Boundary terms in a cluster bound for the Kondo lattice model on the chain at n = 1

Spin-½ electrons move on an infinite one-dimensional lattice. Each site i also has a localized spin ½, labelled i′. The bonds are j–(j+1). Each site has two bonds.

  H = −Σ_bonds t T_ij + Σ_sites J_K S_i·S_i′,

with T_ij = Σ_σ (c†_iσ c_jσ + h.c.) and S_i the spin at i. Here t = 1 and J_K = −4. There is n = 1 electron per site, and e is the ground-state energy per site.

Take 4 consecutive sites, numbered 1 to 4. Which equalities between the means of equivalent operators raise its lower bound on e most, starting from equal weights?

Bounds are rounded outwards (lower ones down, upper ones up). Gaps and percentages come from the printed numbers.

Averaging a ground state over the lattice's symmetries keeps its energy and gives equivalent terms equal means. So if a cluster operator h has the same total coefficient, for each type of term, as one cell of H, then e = ⟨h⟩, which is at least the lowest level λ of h over all sectors of particle number and Sᶻ. Particle–hole symmetry makes a chemical potential unnecessary. A cluster's means refer to the lowest state of h, or to a mixture if there are several. The cluster has the bonds 12 23 34. Equal weights give
  h = −(1/3)(T_12 + T_23 + T_34) − (S_1·S_1′ + S_2·S_2′ + S_3·S_3′ + S_4·S_4′),
and e ≥ −1.9223. The largest sector has 346 states. Some of the means that should agree are (uncertified)
  S_1·S_1′ 0.170, S_2·S_2′ 0.147;
  T_12 1.512, T_23 0.838.

Upper bounds come from trial states. Uncorrelated sites, filled at random so as to minimize just the on-site terms, have energy −1. A Fermi sea among frozen local spins (hardly any net spin) gives e ≤ −1.6776. Matrix-product states of bond dimension 16, 40 and 100 give e ≤ −1.7217, −1.7263 and −1.7275. A gap is the distance from a lower bound to −1.7275, relative to the energy −1 + 1.7275 = 0.7275 gained over the uncorrelated sites.

If operators F and G are equivalent in the lattice, a multiple of F − G may be added to h, and the best one forces ⟨F⟩ = ⟨G⟩. Below, operators are averaged over the permutations generated by (1 4)(2 3). We write q_i = n_i − 1 and Y_ij = Σ_σ (c†_iσ c_jσ + h.c.)(n_i,−σ − n_j,−σ)². For the five types of operator whose means disagree most, among simple ones on up to three orbitals, imposing just the most violated relation gives
  Y_12 − Y_23, with mean 0.819: e ≥ −1.8824;
  T_12 − T_23, with mean 0.674: e ≥ −1.8878;
  S_2′·S_3′ − S_1′·S_2′, with mean 0.358: e ≥ −1.9146;
  q_2² T_34 − q_1² T_23, with mean 0.302: e ≥ −1.8691;
  S_2·S_3 − S_1·S_2, with mean 0.216: e ≥ −1.8845.
Each step below makes such trials and keeps the best, reoptimizing all coefficients.
step | F | G | ⟨F⟩, ⟨G⟩ before | both after | lower bound | its rise as a share of the starting gap
1 | q_2² T_34 | q_1² T_23 | 0.508, 0.206 | 0.389 | −1.8691 | 27%
2 | S_2·S_3 | S_1·S_2 | −0.149, −0.302 | −0.238 | −1.8512 | 9.2%
3 | q_1² S_1′·S_2 | q_2² S_1·S_2′ | −0.002, −0.044 | −0.021 | −1.8402 | 5.6%
4 | Y_12 | Y_23 | 1.068, 0.886 | 0.987 | −1.8341 | 3.1%
5 | q_2² | q_1² | 0.347, 0.323 | 0.343 | −1.8299 | 2.2%
6 | q_2² S_1′·S_2′ | q_2² S_2′·S_3′ | −0.149, −0.178 | −0.163 | −1.8296 | 0.2%
7 | S_1·S_1′ | S_2·S_2′ | 0.157, 0.150 | 0.155 | −1.8258 | 2.0%
8 | S_1′·S_2 | S_1·S_2′ | −0.194, −0.213 | −0.199 | −1.8242 | 0.8%
9 | T_12 | T_23 | 1.209, 1.197 | 1.204 | −1.8231 | 0.6%
10 | q_1² S_1′·S_2′ | q_2² S_2′·S_3′ | −0.159, −0.163 | −0.162 | −1.8229 | 0.1%

At step 3 the largest mismatch, 0.097 between Y_12 and Y_23, would have gained 0.0016, against 0.0110 for the one kept. Steps 1, 2, 3, 4, 5, 6, 8 and 10 bring in operators that h did not contain. Rounded to three decimals, the final certificate adds to h
  −0.006(q_2² T_34 − q_1² T_23) − 0.005(S_2·S_3 − S_1·S_2) − 0.045(q_1² S_1′·S_2 − q_2² S_1·S_2′) − 0.016(Y_12 − Y_23) − 0.004(q_2² − q_1²) − 0.074(q_2² S_1′·S_2′ − q_2² S_2′·S_3′) + 1.628(S_1·S_1′ − S_2·S_2′) + 0.188(S_1′·S_2 − S_1·S_2′) + 0.189(T_12 − T_23) + 0.071(q_1² S_1′·S_2′ − q_2² S_2′·S_3′).
With 0, 1, 2, … electrons the lowest levels are about −0.003, −1.06, −1.62, −1.73, −1.823, −1.73, −1.62, −1.06, −0.003. The proved minimum gives e ≥ −1.8229.

Optimizing the weights of H's terms imposes 2 relations and gives −1.8313. Whole families (on any orbitals, primed or not), with P_ij = c†_i↑ c†_i↓ c_j↓ c_j↑ + h.c., X_ij = Σ_σ (c†_iσ c_jσ + h.c.)(n_i,−σ − ½) and S_ij = ½ c†_i σ c_j + h.c. (σ being the Pauli matrices), add to that:
family | more relations | lower bound | share of that gap closed
+ S_i·S_j | 5 | −1.8231 | 7.9%
+ q_k² S_i·S_j | 14 | −1.8247 | 6.4%
+ q_i² | 1 | −1.8296 | 1.6%
+ S_k·S_ij | 1 | −1.8301 | 1.2%
+ q_k² T_ij | 1 | −1.8305 | 0.8%
+ q_i² q_j² | 1 | −1.8308 | 0.5%
+ Y_ij | 1 | −1.8312 | 0.1%
+ the families on up to two orbitals together | 11 | −1.8230 | 8.0%
+ the families on up to three orbitals together | 27 | −1.8229 | 8.1%
The single families' largest mismatches at the optimized weights are S_1′·S_2′ −0.317 against S_2′·S_3′ −0.490; q_1² S_1′·S_2′ −0.093 against q_2² S_2′·S_3′ −0.187; q_2² 0.340 against q_1² 0.308; S_2′·S_24 −0.018 against S_1′·S_13 −0.042; q_2² T_34 0.396 against q_1² T_23 0.357; q_2² q_3² 0.195 against q_1² q_2² 0.186; Y_12 1.004 against Y_23 0.997.
The families q_i q_j, P_ij and X_ij, with three relations in all, gain next to nothing alone and have no row. The last row took 0.3 s from a warm start, and the ten chosen relations reach 100% of its gain over their starting point.

The gap 0.0954 of the best bound splits among the terms of H by the difference of their uncertified means:
term | coefficient per site | mean in the bound | in the best trial state | part of the gap
S_i·S_i′ | −4 | 0.155 | 0.167 | −0.048
T_ij | −1 | 1.204 | 1.061 | 0.143

Result: −1.8229 ≤ e ≤ −1.7275, a gap of 13%. The lower bound comes from step 10, as worked above. The best mean-field energy found, −1.6776, is too high by 0.0499 to 0.1453.